A Delsarte–Yudin test of the axes through an eigenspace embedding of the affine polar graph VO⁺(6, 2) as a ground state of 1/r² on ℝP³⁴

N = 64 undirected axes in ℝ³⁵ act as classical particles. Two at an angle θ have the distance r = sin θ. The energy E sums 1/r² over all 2016 pairs, and E₀ is its minimum. The candidate is the axes through the vertices of the affine polar graph VO⁺(6, 2), which is distance-regular with intersection array {35, 16; 1, 20}, projected on the eigenspace 3 of its adjacency matrix and normalized.

Bounds are rounded outwards (lower ones down, upper ones up). Unlike other decimals, differences from a bound (also as percentages) use its printed value.

A vertex has 35, 28 others at graph distances 1, 2. The eigenvalue equation for the inner products t_i at distance i reads 35t₁ = 3, 1 + 18t₁ + 16t₂ = 3t₁, so they are 3/35, −1/7. Their squares sum to 64/35 over all vertices, which confirms the dimension 64/(64/35) = 35. For axes these inner products are squared.

With t = cos²θ, a pair has f(t) = 1/(1 − t). The zonal polynomials of ℝP³⁴ are P₁ = (35t − 1)/34, P₂ = (481t² − 74t + 1)/408, P₃ = (22919t³ − 7995t² + 585t − 5)/15504, … Decimals are calculated from unrounded values, and then rounded.
t | partners n | f | P₁ | P₂ | P₃
9/1225 | 35 | 1225/1216 | −13/595 | 0.0011821 | −7.2530×10⁻⁵
1/49 | 28 | 49/48 | −1/119 | −31/40817 | 9323/38000627
So E/N = ½ Σ n f = 232897/7296. The candidate's structure factors S_k = 1 + Σ n P_k are S₁ = 0, S₂ = 318656/312375, S₃ = 1.0043, so it's a 1-design. Any configuration's S_k are sums of squares, and for h = Σ c_k P_k,
2E/N = 64c₀ − h(1) + Σ n (f − h) + Σ_(k≥1) c_k S_k.
A bound needs h ≤ f and c₁, c₂, … ≥ 0.

Interpolating f at its own 9/1225, 9/1225, 1/49, 1/49 gives Newton coefficients 1225/1216, 1.0148574, 1.0360003, 1.0575836, and h = 1.0311998 + 1.1496326 P₁ + 1.1602141 P₂ + 0.71542285 P₃. It proves E₀/N ≥ 30.9701, and misses the candidate by (c₂S₂ + c₃S₃)/2 ≈ 0.951.

With S₁ = 0 the 63 partners have the mean t = 29/2205, so Jensen's inequality suggests a tangent nearby. At t = 1/76, f = 76/75 and f′ = 5776/5625, so the tangent is h = 202616/196875 + (196384/196875) P₁. The slack f − h = (5776/5625)(t − 1/76)²/(1 − t) is nonnegative on [0, 1). Hence E₀/N ≥ (64c₀ − h(1))/2 = (64 × 202616/196875 − 152/75)/2, and
31.91980 ≤ E₀/N ≤ 31.92119.

These bounds differ by 0.00139, which is 0.25% of the 0.563 saved over random positions. Of the slack, 44.2% comes from t = 9/1225 and 55.8% from t = 1/49. The candidate is not a ground state: numerical descent reaches a verified E/N ≤ 31.92044, which is below the candidate's E/N by 0.000750, or 54% of the gap. So 31.91980 ≤ E₀/N ≤ 31.92044.